# A lower bound from separate bonds, with squares for the couplings between them: 5 electrons in 5 orbitals of the radical N#C[SiH2]

The radical CH₂NSi (SMILES N#C[SiH2]). Bond lengths in Å: N–C 1.16; C–Si 1.82. We keep 5 electrons in 5 atom-centred combinations of ROHF/cc-pVDZ orbitals of the doublet, and freeze the other 24. They are 1 = sp(C→Si), 2 = sp(Si→C), 3 = p(N), 4 = p(C), 5 = p(Si). Only the Coulomb integrals (pp|qq) and the larger exchange integrals (pq|pq) are kept, and the mean field of the others is included in h. Off-diagonal elements of h that are smaller than 20 millihartree are dropped.

H = Σ h_pq E_pq + ½ Σ (pq|rs) (E_pq E_rs − δ_qr E_ps), where E_pq = a†_p↑ a_q↑ + a†_p↓ a_q↓. It is defined by these rounded integrals, in units of 10 millihartree, with h_pq = h_qp and (pq|rs) = (qp|rs) = (rs|pq). Any others are zero.
h11 = −232, h22 = −151, h33 = −160, h44 = −199, h55 = −132, h12 = −34, h25 = −2, h34 = −20, h35 = 2, h45 = −9
(11|11) = 79, (11|22) = 40, (11|33) = 32, (11|44) = 60, (11|55) = 28, (22|22) = 44, (22|33) = 20, (22|44) = 32, (22|55) = 35, (33|33) = 74, (33|44) = 38, (33|55) = 16, (44|44) = 64, (44|55) = 24, (55|55) = 39
(14|14) = 8, (25|25) = 4

Proved bounds are rounded outwards, the gaps between them come from the printed numbers, and a number after “at most” is rounded up. Means, estimates and other approximate numbers below are rounded one at a time, so a list of them can miss its exact total in the last digit, and one that shows as zero may just be small. The bounds and gains that are used to compare choices come from unrounded coefficients, so a proof with rounded ones can differ from them. Choices that are combined are tuned again together, so their gains do not simply add.

The aim is to bound the lowest energy E of 5 electrons from below, while solving nothing larger than two orbitals. Write E12 for E_pq with p = 1 and q = 2, n1 = E11, T12 = E12 + E21, d1 = n1 (n1 − 1)/2 for double occupation, and |X|² = X†X.

An exchange integral K = (pq|pq) contributes −½ K n_p n_q − 2K S_p·S_q + K P_pq to H, where S_p is the spin in orbital p and P_pq = (E_pq² + E_qp²)/2 moves a pair. Between fragments, count its first term as part of the Coulomb repulsion.

## Choosing the fragments

Keep together pairs of orbitals that form bonds in the Hartree–Fock state, and give each fragment the number of electrons that it has there, rounded:
A: orbitals 1 and 2, joined by h12 = −34, with two electrons
B: orbitals 3 and 4, joined by h34 = −20, with two electrons
C: orbital 5, with one electron
Solving each bond in the mean field of the rest gives occupations near m = (1.3, 0.7, 1, 1, 1). The potential that these put on each orbital from the other fragments is (116, 85, 71.6, 119.2, 99.5). Measure each fragment's excess of electrons Q, and each bond's dipole D, from them:
QA = n1 + n2 − 2, QB = n3 + n4 − 2, QC = n5 − 1
DA = (n1 − n2)/2 − 0.3, DB = (n3 − n4)/2

Then, with the mean field's double counting as the constant,
H = −250.3 + HA + HB + HC + W − 2 T25 + 2 T35 − 9 T45 − 16 S1·S4 + 8 P14 − 8 S2·S5 + 4 P25
HA = −116 n1 − 66 n2 + 79 d1 + 44 d2 + 40 n1 n2 − 34 T12
HB = −88.4 n3 − 79.8 n4 + 74 d3 + 64 d4 + 38 n3 n4 − 20 T34
HC = −32.5 n5 + 39 d5
W = 35 QA QB + 30.5 QA QC − 18 QA DB + 20 QB QC + 18 QB DA − 5 QC DA − 8 QC DB − 12 DA DB

## A trial state

Each bond's lowest singlet comes from a 3 × 3 matrix. With the electrons created in the order of their orbitals, up before down, the fragments' states are close to
φA = 50|20⟩ + 38|↑↓⟩ − 38|↓↑⟩ + 22|02⟩, with ⟨HA⟩ ≈ −205.60 and ⟨DA²⟩ ≈ 0.39
φB = 37|20⟩ + 50|↑↓⟩ − 50|↓↑⟩ + 32|02⟩, with ⟨HB⟩ ≈ −157.67 and ⟨DB²⟩ ≈ 0.32
φC = |↑⟩, with ⟨HC⟩ ≈ −32.50
From the unrounded means, their product Φ has an energy of about −646.09. Mixing in a little of what the couplings do to it, in amounts that are tuned numerically with the whole of H, gives
ψ = (1 + 0.07 DA DB + 0.03 E25 − 0.07 E35 + 0.16 E45 + 0.02 E53 + 0.14 E54) Φ
and summing exactly over its determinants shows that E ≤ −648.18.

## A first bound

Each T lies between −2 and 2, so the hops between fragments contribute at least −26. Each P_pq − 2 S_p·S_q is at least −1, as its two parts act on different occupations, so the exchange contributes at least −12. W has only cross terms, and since 2xy ≥ −x² − y², it becomes a sum of squares once enough of each Q² and D² is added. What is added is subtracted from that fragment's Hamiltonian. The amounts are tuned numerically. A Q² costs nothing so long as the fragment still prefers its own number of electrons, but a D² costs its mean value, so the tuning keeps those small.

Completing squares exactly, with the last Q eliminated, confirms that
W + 37.5 QA² + 34.2 QB² + 17.7 QC² + 11.5 DA² + 10.7 DB² ≥ 0.
Subtract from each fragment's Hamiltonian all the terms that were added for it to complete squares, and also μQ, with μ = −12, which changes nothing as the Q add up to zero. Its lowest levels with each number of electrons, rounded down, are then these.

| fragment | 0 | 1 | 2 | 3 | 4 |
| --- | --- | --- | --- | --- | --- |
| A | −175.04 | −184.67 | −210.29 | −195.16 | −208.04 |
| B | −160.80 | −153.44 | −161.42 | −152.19 | −159.20 |
| C | −29.70 | −32.50 | −31.70 | none | none |

Adding the lowest of each gives E ≥ −250.3 − 26 − 12 − 210.29 − 161.42 − 32.5 = −692.51.

The lower bound is at most 44.33 below the upper bound. Evaluating each nonnegative part in ψ shows where that slack lies.

| part | slack |
| --- | --- |
| the bound on the hops | 22.47 |
| the bound on the exchange | 12.00 |
| the quadratic form | 8.90 |
| fragment A, above its lowest level | 0.24 |
| fragment B, above its lowest level | 0.64 |
| fragment C, above its lowest level | 0.08 |

## What to improve

The couplings lower the energy from Φ to ψ by only about 2.09, as they act at second order, while this bound pays for them at first order. The cure is to use squares whose large part gives zero on Φ.

For the hops, it may help to use each bond's bonding and antibonding orbitals, which are nearly full and nearly empty unless the bond is stretched. Name them after the bond, with a star for antibonding. Before normalizing, simple ones are
A = (4, 3) and A* = (3, −4) on orbitals 1 and 2, with ⟨nA*⟩ ≈ 0.01 in φA
B = (1, 1) and B* = (1, −1) on orbitals 3 and 4, with ⟨nB*⟩ ≈ 0.07 in φB
Between the normalized orbitals, the hops are
−1.2 T(A, 5) + 1.6 T(A*, 5) − (7/√2) T(B, 5) + (11/√2) T(B*, 5)

With the best coefficients, better squares would gain this much (computed, not proved).

| better squares for | gain |
| --- | --- |
| the hops as they stand | 7.81 |
| the hops in terms of bonding and antibonding orbitals | 4.32 |
| the exchange | 9.19 |
| the dipoles | 7.73 |

Combined with the exchange and the dipoles, the two ways of treating the hops would gain about 28.79 and 25.54 in all, when tuned together. Treat the hops as they stand, the exchange and the dipoles.

Besides rounding, two things can make a proof fall short: its tuning leaves safety margins, and it doesn't split a coupling between two fragments if either unrounded part would be under a fifth of it.

## Squares for the charge transfer

Let [Q > 0] and [Q < 0] project on too many and too few electrons in the fragment of orbital p. Removing an electron from p either starts from Q > 0 or ends at Q < 0, so, summing over spin,
|α a_p [Q > 0] + τ a_q|²/α + |α′ a_p† [Q < 0] − τ a_q†|²/α′ = τ T_pq + α n_p [Q > 0] + (τ²/α) n_q + α′ (2 − n_p) [Q < 0] + (τ²/α′)(2 − n_q).
The terms with α and α′ act only on ionized fragments, whose levels have room to come down. A hop's coefficient can be split into a part τ for each of its ends, to use the room in both fragments. With tuned values, and rounding up,
−2 T25 + 4.6 n2 [QA > 0] + 0.87 n5 + 9.3(2 − n2) [QA < 0] + 0.44(2 − n5) ≥ 0
2 T35 + 4.4 n3 [QB > 0] + 0.91 n5 + 3.8(2 − n3) [QB < 0] + 1.06(2 − n5) ≥ 0
−6 T45 + 11.4 n4 [QB > 0] + 3.16 n5 + 9.49(2 − n4) [QB < 0] + 3.8(2 − n5) ≥ 0
−3 T45 + 4.89 n5 [QC > 0] + 1.85 n4 + 5.38(2 − n5) [QC < 0] + 1.68(2 − n4) ≥ 0

## Squares for the exchange

The spin S_p of one orbital in a bond turns the bond's singlet into its triplet. So does the anti-Hermitian spin current S_pq − S_qp, where S_pq = ½ a_p† σ a_q with σ the Pauli matrices. A combination Y of the two annihilates the singlet if, apart from its sign, the current's coefficient is the covalent amplitude divided by the sum of the ionic ones. Rounding that gives
Y1 = S1 − 0.53(S12 − S21)
Y2 = S2 + 0.53(S12 − S21)

For a spin S_r in another fragment, summing over components, |α Y_p + ½ τ S_r|²/α = τ S_p·S_r + α |Y_p|² + (τ²/4α) S_r², and α can grow until an excited level of p's fragment comes down to its ground state. With tuned values, and rounding up,
−16 S1·S4 + 21|Y1|² + 3.05 S4² ≥ 0
−8 S2·S5 + 21|Y2|² + 0.77 S5² ≥ 0

Removing a pair from orbital p, with b_p = a_p↓ a_p↑, either starts from Q > 0 in its fragment or ends at Q < −1. With brackets for the projectors on these, and e_p = 1 − n_p + d_p for an empty orbital, the squares |α b_p [Q > 0] + τ b_q|²/α + |α′ b_p† [Q < −1] + τ b_q†|²/α′ give, after rounding up,
8 P14 + 17.5 d1 [QA > 0] + 3.66 d4 + 57 e1 [QA < −1] + 1.13 e4 ≥ 0
4 P25 + 3.48 d5 [QC > 0] + 4.61 d2 ≥ 0

## Squares for the dispersion

Give half of each product of two dipoles to each of its bonds. The terms of W with a dipole are then Σ D V, where the fields are
VA = 18 QB − 5 QC − 6 DB
VB = −18 QA − 8 QC − 6 DA
D doesn't vanish on a bond's state φ, but the anti-Hermitian current E_pq − E_qp excites φ in nearly the same way. So R = D + y (E_pq − E_qp) nearly annihilates it, when y minimizes the length of Rφ:
RA = DA − 0.42(E12 − E21), with ⟨|RA|²⟩ ≈ 0.004 in φA
RB = DB − 0.34(E34 − E43), with ⟨|RB|²⟩ ≈ 0.003 in φB
The current drops out of the cross term of the square w |R + V/2w|² = w |R|² + D V + V²/4w, because it commutes with V. That replaces D V by −V²/4w, a polarization energy, and subtracts w |R|² from the bond's Hamiltonian. So w can grow until that brings one of the bond's other levels down to φ. Tuning all the coefficients together gives w = 38.2 for A and w = 29.3 for B. What is left of W is its terms with two Q, which we call W′.

## The improved bound

Completing squares exactly, with the last Q eliminated, confirms that
W′ − VA²/152.8 − VB²/117.2 + 24.4 QA² + 17.5 QB² + 7.7 QC² + DA² + 1.2 DB² ≥ 0.
Subtract from each fragment's Hamiltonian all the terms that were added for it to complete squares, and also μQ, with μ = −14, which changes nothing as the Q add up to zero. Its lowest levels with each number of electrons, rounded down, are then these.

| fragment | 0 | 1 | 2 | 3 | 4 |
| --- | --- | --- | --- | --- | --- |
| A | −204.73 | −205.95 | −206.56 | −205.79 | −185.44 |
| B | −129.07 | −163.65 | −163.96 | −163.31 | −127.36 |
| C | −43.06 | −43.32 | −42.84 | none | none |

Adding the lowest of each gives E ≥ −250.3 − 206.56 − 163.96 − 43.32 = −664.14.

The lower bound is at most 15.96 below the upper bound. Evaluating each nonnegative part in ψ shows where that slack lies.

| part | slack |
| --- | --- |
| the squares for T25 | 1.23 |
| the squares for T35 | 2.07 |
| the squares for T45 | 8.18 |
| the squares for S1·S4 | 1.53 |
| the squares for P14 | 0.75 |
| the squares for S2·S5 | 0.56 |
| the squares for P25 | 0.42 |
| the square with RA | 0.29 |
| the square with RB | 0.14 |
| the quadratic form | 0.62 |
| fragment A, above its lowest level | 0.06 |
| fragment B, above its lowest level | 0.09 |
| fragment C, above its lowest level | 0.01 |
| rounding of the total and of the rows above | 0.01 |

## Result

So −664.14 ≤ E ≤ −648.18 is proved for this Hamiltonian. The window is 15.96 wide (about 160 millihartree). Diagonalizing in floating point gives E ≈ −648.92, which isn't part of the proof.

# The same method for 6 electrons in 6 orbitals of formyl cyanide

Formyl cyanide (C₂HNO, SMILES O=CC#N, with its heavy atoms numbered from the left). Bond lengths in Å: O–C2 1.20; C3–N 1.15; C2–H 1.11. We keep 6 electrons in 6 atom-centred combinations of RHF/cc-pVDZ orbitals, and freeze the other 22. They are 1 = p(O), 2 = p(C2), 3 = sp(C2→H), 4 = s(H), 5 = p(C3), 6 = p(N). Only the Coulomb integrals (pp|qq) and the larger exchange integrals (pq|pq) are kept, and the mean field of the others is included in h. Off-diagonal elements of h that are smaller than 20 millihartree are dropped.

H = Σ h_pq E_pq + ½ Σ (pq|rs) (E_pq E_rs − δ_qr E_ps), where E_pq = a†_p↑ a_q↑ + a†_p↓ a_q↓. It is defined by these rounded integrals, in units of 5 millihartree, with h_pq = h_qp and (pq|rs) = (qp|rs) = (rs|pq). Any others are zero.
h11 = −423, h22 = −470, h33 = −504, h44 = −385, h55 = −373, h66 = −317, h12 = −35, h15 = 4, h25 = −27, h26 = 7, h34 = −81, h56 = −41
(11|11) = 164, (11|22) = 77, (11|33) = 71, (11|44) = 51, (11|55) = 43, (11|66) = 30, (22|22) = 130, (22|33) = 127, (22|44) = 76, (22|55) = 63, (22|66) = 39, (33|33) = 167, (33|44) = 100, (33|55) = 62, (33|66) = 39, (44|44) = 155, (44|55) = 46, (44|66) = 32, (55|55) = 129, (55|66) = 78, (66|66) = 151
(23|23) = 14

The aim is to bound the lowest energy E of 6 electrons from below, while solving nothing larger than two orbitals.

## Choosing the fragments

Keep together pairs of orbitals that form bonds in the Hartree–Fock state, and give each fragment the number of electrons that it has there, rounded:
A: orbitals 1 and 2, joined by h12 = −35, with two electrons
B: orbitals 3 and 4, joined by h34 = −81, with two electrons
C: orbitals 5 and 6, joined by h56 = −41, with two electrons
Solving each bond in the mean field of the rest gives occupations near m = (1.2, 0.8, 1.1, 0.9, 1, 1). The potential that these put on each orbital from the other fragments is (197, 302.4, 282.2, 200, 211.6, 138.9). Measure each fragment's excess of electrons Q, and each bond's dipole D, from them:
QA = n1 + n2 − 2, QB = n3 + n4 − 2, QC = n5 + n6 − 2
DA = (n1 − n2)/2 − 0.2, DB = (n3 − n4)/2 − 0.1, DC = (n5 − n6)/2

Then, with the mean field's double counting as the constant,
H = −659.62 + HA + HB + HC + W + 4 T15 − 27 T25 + 7 T26 − 28 S2·S3 + 14 P23
HA = −226 n1 − 167.6 n2 + 164 d1 + 130 d2 + 77 n1 n2 − 35 T12
HB = −221.8 n3 − 185 n4 + 167 d3 + 155 d4 + 100 n3 n4 − 81 T34
HC = −161.4 n5 − 178.1 n6 + 129 d5 + 151 d6 + 78 n5 n6 − 41 T56
W = 79.5 QA QB + 43.75 QA QC + 32 QA DB + 18.5 QA DC + 44.75 QB QC − 37 QB DA + 18.5 QB DC − 14.5 QC DA + 11.5 QC DB − 24 DA DB − 11 DA DC + 9 DB DC

## A trial state

Each bond's lowest singlet comes from a 3 × 3 matrix. With the electrons created in the order of their orbitals, up before down, the fragments' states are close to
φA = 46|20⟩ + 50|↑↓⟩ − 50|↓↑⟩ + 22|02⟩, with ⟨HA⟩ ≈ −364.17 and ⟨DA²⟩ ≈ 0.30
φB = 49|20⟩ + 50|↑↓⟩ − 50|↓↑⟩ + 35|02⟩, with ⟨HB⟩ ≈ −443.11 and ⟨DB²⟩ ≈ 0.40
φC = 33|20⟩ + 50|↑↓⟩ − 50|↓↑⟩ + 36|02⟩, with ⟨HC⟩ ≈ −318.25 and ⟨DC²⟩ ≈ 0.32
From the unrounded means, their product Φ has an energy of about −1785.18. Mixing in a little of what the couplings do to it, in amounts that are tuned numerically with the whole of H, gives
ψ = (1 + 0.07 DA DB + 0.06 DA DC − 0.02 DB DC − 0.08 E15 + 0.16 E25 + 0.13 E52 + 0.01 E61 − 0.07 E62) Φ
and summing exactly over its determinants shows that E ≤ −1790.96.

## A first bound

Each T lies between −2 and 2, so the hops between fragments contribute at least −76. Each P_pq − 2 S_p·S_q is at least −1, as its two parts act on different occupations, so the exchange contributes at least −14.

Completing squares exactly, with the last Q eliminated, confirms that
W + 69 QA² + 88.4 QB² + 55.9 QC² + 26.6 DA² + 14.9 DB² + 2.7 DC² ≥ 0.
Subtract from each fragment's Hamiltonian all the terms that were added for it to complete squares, and also μQ, with μ = −46, which changes nothing as the Q add up to zero. Its lowest levels with each number of electrons, rounded down, are then these.

| fragment | 0 | 1 | 2 | 3 | 4 |
| --- | --- | --- | --- | --- | --- |
| A | −369.07 | −361.89 | −372.78 | −355.79 | −370.27 |
| B | −445.75 | −424.43 | −449.31 | −377.21 | −353.35 |
| C | −315.60 | −314.17 | −319.14 | −264.92 | −218.60 |

Adding the lowest of each gives E ≥ −659.62 − 76 − 14 − 372.78 − 449.31 − 319.14 = −1890.85.

The lower bound is at most 99.89 below the upper bound.

| part | slack |
| --- | --- |
| the bound on the hops | 66.01 |
| the bound on the exchange | 14.00 |
| the quadratic form | 17.24 |
| fragment A, above its lowest level | 1.40 |
| fragment B, above its lowest level | 0.31 |
| fragment C, above its lowest level | 0.93 |

## What to improve

The couplings lower the energy from Φ to ψ by only about 5.78, as they act at second order, while this bound pays for them at first order.

For the hops, it may help to use each bond's bonding and antibonding orbitals, which are nearly full and nearly empty unless the bond is stretched. Before normalizing, simple ones are
A = (4, 3) and A* = (3, −4) on orbitals 1 and 2, with ⟨nA*⟩ ≈ 0.08 in φA
B = (1, 1) and B* = (1, −1) on orbitals 3 and 4, with ⟨nB*⟩ ≈ 0.03 in φB
C = (1, 1) and C* = (1, −1) on orbitals 5 and 6, with ⟨nC*⟩ ≈ 0.07 in φC
Between the normalized orbitals, the hops are
−(44/√50) T(A, C) − (86/√50) T(A, C*) + (92/√50) T(A*, C) + (148/√50) T(A*, C*)

With the best coefficients, better squares would gain this much (computed, not proved).

| better squares for | gain |
| --- | --- |
| the hops as they stand | 24.37 |
| the hops in terms of bonding and antibonding orbitals | 49.14 |
| the exchange | 10.55 |
| the dipoles | 13.47 |

Combined with the exchange and the dipoles, the two ways of treating the hops would gain about 59.59 and 78.01 in all, when tuned together. Treat the hops in terms of bonding and antibonding orbitals, the exchange and the dipoles.

## Squares for the hops that Pauli's principle blocks

A hop τ T between two nearly full orbitals p and q can hardly act. Summing over spin, |α a_p† − τ a_q†|²/α = τ T_pq + α (2 − n_p) + (τ²/α)(2 − n_q), in which both new terms nearly vanish on Φ. Between two nearly empty orbitals, use |α a_p + τ a_q|²/α in the same way. With α tuned, and rounding up,
−(44/√50) T(A, C) + 6.22(2 − nA) + 6.23(2 − nC) ≥ 0
(148/√50) T(A*, C*) + 16.92 nA* + 25.9 nC* ≥ 0

## Squares for the charge transfer

With tuned values, and rounding up,
−(86/√50) T(A, C*) + 46.2 nC* [QC > 0] + 3.21 nA + 13.2(2 − nC*) [QC < 0] + 11.21(2 − nA) ≥ 0
(27/√50) T(A*, C) + 14 nA* [QA > 0] + 1.05 nC + 9.4(2 − nA*) [QA < 0] + 1.56(2 − nC) ≥ 0
(65/√50) T(A*, C) + 15.5 nC [QC > 0] + 5.46 nA* + 27.7(2 − nC) [QC < 0] + 3.06(2 − nA*) ≥ 0

## Squares for the exchange

The spin S_p of one orbital in a bond turns the bond's singlet into its triplet. So does the anti-Hermitian spin current S_pq − S_qp, where S_pq = ½ a_p† σ a_q with σ the Pauli matrices. A combination Y of the two annihilates the singlet if, apart from its sign, the current's coefficient is the covalent amplitude divided by the sum of the ionic ones. Rounding that gives
Y3 = S3 − 0.6(S34 − S43)

With tuned values, and rounding up,
−28 S2·S3 + 89|Y3|² + 2.21 S2² ≥ 0

Removing a pair from orbital p, with b_p = a_p↓ a_p↑, either starts from Q > 0 in its fragment or ends at Q < −1. With brackets for the projectors on these, and e_p = 1 − n_p + d_p for an empty orbital, the squares |α b_p [Q > 0] + τ b_q|²/α + |α′ b_p† [Q < −1] + τ b_q†|²/α′ give
14 P23 + 110 d3 [QB > 0] + 1.79 d2 + 97 e3 [QB < −1] + 2.03 e2 ≥ 0

## Squares for the dispersion

The terms of W with a dipole are then Σ D V, where the fields are
VA = −37 QB − 14.5 QC − 12 DB − 5.5 DC
VB = 32 QA + 11.5 QC − 12 DA + 4.5 DC
VC = 18.5 QA + 18.5 QB − 5.5 DA + 4.5 DB
D doesn't vanish on a bond's state φ, but the anti-Hermitian current E_pq − E_qp excites φ in nearly the same way. So R = D + y (E_pq − E_qp) nearly annihilates it, when y minimizes the length of Rφ:
RA = DA − 0.32(E12 − E21), with ⟨|RA|²⟩ ≈ 0.009 in φA
RB = DB − 0.41(E34 − E43), with ⟨|RB|²⟩ ≈ 0.002 in φB
RC = DC − 0.34(E56 − E65), with ⟨|RC|²⟩ ≈ 0.001 in φC
Tuning all the coefficients together gives w = 30.2 for A, w = 62.1 for B and w = 23.5 for C.

## The improved bound

Completing squares exactly, with the last Q eliminated, confirms that
W′ − VA²/120.8 − VB²/248.4 − VC²/94 + 49.5 QA² + 64.8 QB² + 3.4 QC² + 3.4 DA² + 2.7 DB² + 1.5 DC² ≥ 0.
Subtract from each fragment's Hamiltonian all the terms that were added for it to complete squares, and also μQ, with μ = −42, which changes nothing as the Q add up to zero. Its lowest levels with each number of electrons, rounded down, are then these.

| fragment | 0 | 1 | 2 | 3 | 4 |
| --- | --- | --- | --- | --- | --- |
| A | −345.16 | −384.30 | −385.22 | −383.90 | −381.52 |
| B | −440.85 | −442.77 | −444.49 | −443.30 | −377.45 |
| C | −194.98 | −323.23 | −324.38 | −323.46 | −193.90 |

Adding the lowest of each gives E ≥ −659.62 − 385.22 − 444.49 − 324.38 = −1813.71.

The lower bound is at most 22.75 below the upper bound.

| part | slack |
| --- | --- |
| the squares for T(A, C) | 1.15 |
| the squares for T(A, C*) | 4.87 |
| the squares for T(A*, C) | 4.65 |
| the squares for T(A*, C*) | 3.14 |
| the squares for S2·S3 | 1.08 |
| the squares for P23 | 0.70 |
| the square with RA | 0.63 |
| the square with RB | 0.25 |
| the square with RC | 0.21 |
| the quadratic form | 1.71 |
| fragment A, above its lowest level | 2.74 |
| fragment B, above its lowest level | 0.21 |
| fragment C, above its lowest level | 1.42 |
| rounding of the total and of the rows above | −0.01 |

## Result

So −1813.71 ≤ E ≤ −1790.96 is proved for this Hamiltonian. The window is 22.75 wide (about 114 millihartree). Diagonalizing in floating point gives E ≈ −1791.84, which isn't part of the proof.